Whole electrons as constraints: H₂PS⁺ as the P–S bond stretches, (8e, 8o)

The model geometry is planar C2v, with these bond lengths in Å: P–S 1.87; each P–H 1.42. Angle: H1–P–H2 112°. From there P–S is set to r = 1.87, 3.7, 4.7 and 6 Å, the pieces moving rigidly. At each point H is the Coulomb Hamiltonian of 8 electrons in the 8 active orbitals of a ¹A₁ CASSCF/def2-SVP solution, with 12 inner orbitals (7 a₁, 2 b₁, 3 b₂) kept full. This finite model is defined by its integrals in double precision, and its lower bounds say nothing about the continuum.

The active orbitals are rotated to diagonalize their Löwdin population on one side of the bond, A (P, H1 and H2), assigned to A if that exceeds ½, and made natural within each side. At 6 Å, A has orbitals 1, 2, 3, 4, 5 and 6 of these (C2v labels):
1 (a₁): σ(P–H); P 3s 58%, H 1s 31%
2 (b₂): σ(P–H); P 3p 49%, H 1s 48%
3 (a₁): on P; P 3p 68%, P 3s 20%
4 (b₁): P 3pπ
5 (a₁): σ*(P–H); H 1s 53%, P 3p 26%
6 (b₂): σ*(P–H); P 3p 48%, H 1s 48%
7 (b₁): S 3pπ
8 (a₁): S 3p

E(r) is H's lowest singlet eigenvalue, in millihartree (mEh) from −738.961 hartree, and the stretching energy is E(6 Å) − E(1.87 Å). Do the density-matrix lower bounds share out fractions of an electron, and what does it buy to forbid that?

Energy bounds are rounded outwards (lower ones down, upper ones up). The gaps and percentages that follow come from the printed numbers.

⟨H⟩ is linear in the one- and two-electron density matrices (the moments), so its minimum under conditions that every state obeys is a lower bound, here certified in interval arithmetic. The minimizing moments are called the optimum. With annihilators a, occupations n = a†a and their total N, ⟨B†B⟩ ≥ 0 for any linear combination B of monomials aa (D), a†a† (Q) or a†a (G). For aaa (T1) or a†aa (T2), the three-electron terms cancel in ⟨B†B + BB†⟩ ≥ 0. The moments are spin-invariant, and obey the sum rules ⟨X(N − 8)⟩ = ⟨XS_z⟩ = 0 for X = 1 or a†a.

A count K, meaning a sum of occupations with integer coefficients, has integer eigenvalues, so ⟨(K − j)(K − j − 1)⟩ ≥ 0 for every whole j. This cut is linear in the moments. It says that if ⟨K⟩ has the fractional part f, then K's variance is at least f(1 − f), where G only asks for 0.

Full CI gives a numerically exact trial state Ψ, and a stretching energy of 148.282 mEh. Each lower bound below is followed by its gap to the trial energy, as a share of that. N_A counts the active electrons on A, and is listed by its mean and variance (rounded and uncertified). A ! marks a variance that no state could have.
r | E ≤ | N_A in Ψ | E ≥ by DQG | its N_A | E ≥ by DQG+T1+T2 | its N_A
1.87 Å | 0.407 | 5.827, 0.583 | −13.84 (9.6%) | 5.825, 0.553 | 0.116 (0.20%) | 5.827, 0.581
3.7 Å | 142.827 | 6.051, 0.054 | 119.0 (16%) | 6.144, 0.051 ! | 141.069 (1.2%) | 6.094, 0.049 !
4.7 Å | 148.564 | 6.002, 0.003 | 126.0 (15%) | 6.133, 0.006 ! | 145.09 (2.3%) | 6.108, 0.003 !
6 Å | 148.689 | 6.000, 0.000 | 123.8 (17%) | 6.157, 0.003 ! | 142.81 (4.0%) | 6.139, 0.001 !
So at 6 Å, DQG and DQG+T1+T2 share the charge between the sides as no state or mixture of states could.

At 6 Å, Ψ has the leading weights |22110011⟩ 0.970, |11111111⟩ 0.0050, |20112011⟩ 0.0040, |20110211⟩ 0.0038 (digits are occupations), and the mean occupations 1.98, 1.97, 1.00, 1.00, 0.03, 0.02, 1.00, 1.00. The DQG optimum has 1.97, 1.96, 1.15, 1.00, 0.04, 0.04, 0.94, 0.91. A search over coefficients 0 and ±1 now adds, at first one at a time, cuts that are violated by over 0.001 (n with no arrow counts both spins). Each line describes the optimum under the cuts above it, only the first few are shown, and a sum marked ≈ was taken before rounding. From DQG, each line's cut is the best of up to six tried, except an opening one for N_A.

From DQG, where E ≥ 123.8:
K = N_A = n₁ + n₂ + n₃ + n₄ + n₅ + n₆ has the mean 6.157 and the variance 0.003, below 0.157×0.843 = 0.132 (in Ψ, 6.000 and 0.000). Imposing ⟨(K − 6)(K − 7)⟩ ≥ 0 gives E ≥ 132.21, with 34% of the gap closed.
K = n₅↑ + n₆↑ + n₇↑ − n₅↓ − n₆↓ has the mean 0.500 and the variance 0.235, below 0.500×0.500 = 0.250 (in Ψ, 0.500 and 0.255). Imposing ⟨K(K − 1)⟩ ≥ 0 gains next to nothing.
K = n₂↑ + n₃↓ + n₄↓ + n₆↑ + n₇↓ − n₂↓ − n₆↓ has the mean 1.503 and the variance 0.219, below 0.503×0.497 = 0.250 (in Ψ, 1.501 and 0.278). Imposing ⟨(K − 1)(K − 2)⟩ ≥ 0 gains next to nothing.
K = n₇ + n₈ − n₃ − n₆↑ has the mean 0.9664 and the variance 0.0228, below 0.9664×0.0336 = 0.0325 (in Ψ, 0.9866 and 0.0206). Imposing ⟨K(K − 1)⟩ ≥ 0 gives E ≥ 132.30, with 34% of the gap closed so far.

From DQG+T1+T2, where E ≥ 142.81:
K = N_A = n₁ + n₂ + n₃ + n₄ + n₅ + n₆ has the mean 6.139 and the variance 0.001, below 0.139×0.861 = 0.120 (in Ψ, 6.000 and 0.000). Imposing ⟨(K − 6)(K − 7)⟩ ≥ 0 gives E ≥ 148.282, with 93% of the gap closed.

At 3.7 Å, the orbitals are 1 [σ(P–H), a₁], 2 [σ(P–H), b₂], 3 [on P, a₁], 4 [P 3pπ, b₁], 5 [σ*(P–H), a₁], 6 [σ*(P–H), b₂], 7 [S 3pπ, b₁] and 8 [S 3p, a₁], with the first 6 on A. Ψ has the leading weights |22110011⟩ 0.915, |22210010⟩ 0.051, |11111111⟩ 0.0048, |20112011⟩ 0.0038, and the mean occupations 1.98, 1.97, 1.05, 1.00, 0.03, 0.02, 1.00, 0.95. The DQG optimum has 1.97, 1.96, 1.16, 0.98, 0.04, 0.03, 0.97, 0.89.

From DQG, where E ≥ 119.0:
K = N_A = n₁ + n₂ + n₃ + n₄ + n₅ + n₆ has the mean 6.144 and the variance 0.051, below 0.144×0.856 = 0.123 (in Ψ, 6.051 and 0.054). Imposing ⟨(K − 6)(K − 7)⟩ ≥ 0 gives E ≥ 122.5, with 15% of the gap closed.
K = n₂↓ + n₅↓ + n₆↓ + n₇↓ − n₂↑ − n₅↑ − n₆↑ has the mean 0.502 and the variance 0.231, below 0.502×0.498 = 0.250 (in Ψ, 0.500 and 0.263). Imposing ⟨K(K − 1)⟩ ≥ 0 gives E ≥ 122.6, with 15% of the gap closed so far.
K = n₁↑ + n₄↑ + n₆↓ − n₁↓ − n₆↑ has the mean 0.490 and the variance 0.238, below 0.490×0.510 = 0.250 (in Ψ, 0.500 and 0.271). Imposing ⟨K(K − 1)⟩ ≥ 0 gives E ≥ 122.90, with 16% of the gap closed so far.

From DQG+T1+T2, where E ≥ 141.069:
K = N_A = n₁ + n₂ + n₃ + n₄ + n₅ + n₆ has the mean 6.094 and the variance 0.049, below 0.094×0.906 = 0.085 (in Ψ, 6.051 and 0.054). Imposing ⟨(K − 6)(K − 7)⟩ ≥ 0 gives E ≥ 141.711, with 37% of the gap closed.
K = n₁↑ + n₄ + n₇ has the mean 2.9857 and the variance 0.0130, below 0.9857×0.0143 = 0.0141 (in Ψ, 2.9909 and 0.0092). Imposing ⟨(K − 2)(K − 3)⟩ ≥ 0 gains next to nothing.

The lower bounds after up to 58 such cuts each (at most 12 a round), with the share of each gap that the cut for N_A alone closes, and that all of them close (– if the search found none violated by over 0.001 at the start, or there was no gap):
r | DQG and cuts | N_A alone | all cuts | DQG+T1+T2 and cuts | N_A alone | all cuts
1.87 Å | −13.77 (9.6%) | – | 0.5% | 0.116 (0.20%) | – | –
3.7 Å | 123.17 (13%) | 15% (E ≥ 122.5) | 18% | 141.713 (0.75%) | 37% (E ≥ 141.711) | 37%
4.7 Å | 132.46 (11%) | 26% (E ≥ 131.79) | 29% | 148.106 (0.31%) | 87% (E ≥ 148.106) | 87%
6 Å | 132.97 (11%) | 34% (E ≥ 132.21) | 37% | 148.282 (0.27%) | 93% (E ≥ 148.282) | 93%

At 6 Å, DQG with cuts (9.9 s, the whole search included) is still looser than DQG+T1+T2 without (2.1 s). In this orbital space the stretching energy is at least 123.8 − 0.407 = 123.393 mEh by DQG, and at least 148.282 − 0.407 = 147.875 by DQG+T1+T2 and cuts.